Closed-form bounds for an acyclic C₁₄H₁₆ hydrocarbon in the Hubbard model

The molecule is C₁₄H₁₆, with the SMILES C=CC=CC(=C)C(C=C)=CC(=C)C=C. Its 14 carbons, numbered in that order, have one π orbital each, and the 13 bonds are 1–2–3–4–5–6, 7–8–9, 10–11–12, 13–14, 5–7, 7–10 and 11–13. The Hamiltonian is H = −t Σ hᵢⱼ + U Σ nᵢ↑nᵢ↓, where hᵢⱼ = Σσ (c†ᵢσ cⱼσ + h.c.) hops along a bond. Here t = 1 and U = 8, so energies are in units of t.

We bracket E₀, the lowest energy of this finite lattice model with 14 π electrons, from the bond graph and its spectrum. Working figures are rounded, while bounds come from interval arithmetic.

Bounds are rounded outwards (lower ones down, upper ones up), and working figures to the nearest. Gaps and percentages come from the printed bounds, and a percentage after “at least” is rounded down.

The graph is bipartite, with the seven atoms 1, 3, 5, 8, 10, 12 and 13 on one sublattice and seven on the other, so by Lieb's theorem the ground state has spin 0. Its adjacency matrix A has no zero eigenvalues, and the eigenvalues are ±x, where y = x² solves y⁷ − 13y⁶ + 63y⁵ − 143y⁴ + 157y³ − 79y² + 16y − 1 = 0. So x = 2.20306, 1.82880, 1.56300, 1.15574, 0.80820, 0.50811 and 0.33459. Dropping the repulsion gives E₀ ≥ −2Σx ≥ −16.804.

At half filling the repulsion equals 4Σ(nᵢ − 1)². Give each atom all of its repulsion and half of each hop. Its d neighbours act as one orbital with hopping √d/2, so that star's lowest energy is 2 − √(4 + d). With five of degree 1, six of degree 2 and three of degree 3, E₀ ≥ −5×0.2361 − 6×0.4495 − 3×0.6458 = −5.8149.

Langer and Mattis's bound splits H − 28 by spin, into two copies of Tσ + 2Σsᵢ(nᵢσ − ½), where Tσ is one spin's hopping and sᵢ = 2nᵢ,−σ − 1 = ±1 is conserved. With s the diagonal matrix of those signs, each is at least −½tr√(A² + 4 − 2(As + sA)). Changing sign on one sublattice reverses only the last term, so by concavity it can be dropped:
E₀ ≥ 28 − tr√(A² + 4) ≈ 28 − 2(2.9755 + 2.7101 + 2.5383 + 2.3099 + 2.1571 + 2.0635 + 2.0278) = −5.5644, and the certified bound is E₀ ≥ −5.565.

Counting closed walks avoids the eigenvalues. From tr A² = 26, Jensen's inequality gives E₀ ≥ 28 − 14√(13/7 + 4) ≥ −5.883. The graph has 13 bonds, 15 two-bond paths, 16 three-bond paths and three three-armed stars, so tr A⁴ = 2×13 + 4×15 = 86 and tr A⁶ = 2×13 + 12×15 + 6×16 + 12×3 = 338. The Gauss rule with these moments of y = x² has nodes at the roots of 11y² − 52y + 29, 0.646 and 4.081, with weights 9.064 and 4.936. It can only overestimate √(y + 4), whose fourth derivative is negative, so E₀ ≥ −5.569, which recovers 99% of the 0.318 that Jensen lost.

For upper bounds, let the two spins fill the negative levels of −A with opposite staggered potentials ±Δ. At Δ = 3.8, with ω = √(x² + Δ²), each eigenvalue ±x contributes −x²/ω to the hopping energy and Δ/ω to the total staggered moment.

x | eigenvalues | ω | x²/ω | Δ/ω
2.20306 | 2 | 4.39243 | 1.10496 | 0.86512
1.82880 | 2 | 4.21717 | 0.79307 | 0.90108
1.56300 | 2 | 4.10889 | 0.59456 | 0.92482
1.15574 | 2 | 3.97187 | 0.33630 | 0.95673
0.80820 | 2 | 3.88500 | 0.16813 | 0.97812
0.50811 | 2 | 3.83382 | 0.06734 | 0.99118
0.33459 | 2 | 3.81470 | 0.02935 | 0.99615

The hopping energy is −6.18742, and the moment per atom is m = 0.944743. Each atom's double occupancy is (1 − mᵢ²)/4, and uneven moments only lower the total, so this spin-density wave's repulsion is at most 28(1 − m²) ≈ 3.00890, and E₀ ≤ −3.178. A self-consistent unrestricted determinant reaches −3.191, with |n↑ − n↓| = 0.97 (1, 6, 9, 12, 14), 0.94 (2, 3, 4, 8, 10, 13) and 0.91 (5, 7, 11) on the atoms in brackets.

A product of singlets puts the two-electron ground state on 1–2, 3–4, 5–6, 7–10, 8–9, 11–12 and 13–14 (4 − √20 = −0.4721 each). The other six bonds average to zero, so E₀ ≤ −3.304.

With the product of singlets, −5.565 ≤ E₀ ≤ −3.304, a gap of 68% of that state's binding energy from separate atoms. A matrix-product state of bond dimension 200 reaches −4.349, so at least 46% of that gap is on the upper side. The ground state is also a trial state at any other U′, with energy E₀ + (U′ − 8)D, where D = Σ⟨nᵢ↑nᵢ↓⟩. Langer and Mattis's bound is −8.156 at U′ = 4.5 and −2.933 at U′ = 17, so (−2.933 + 4.349)/9 ≤ D ≤ (−4.349 + 8.156)/3.5. The mean double occupancy D/14 therefore lies between 0.011 and 0.078.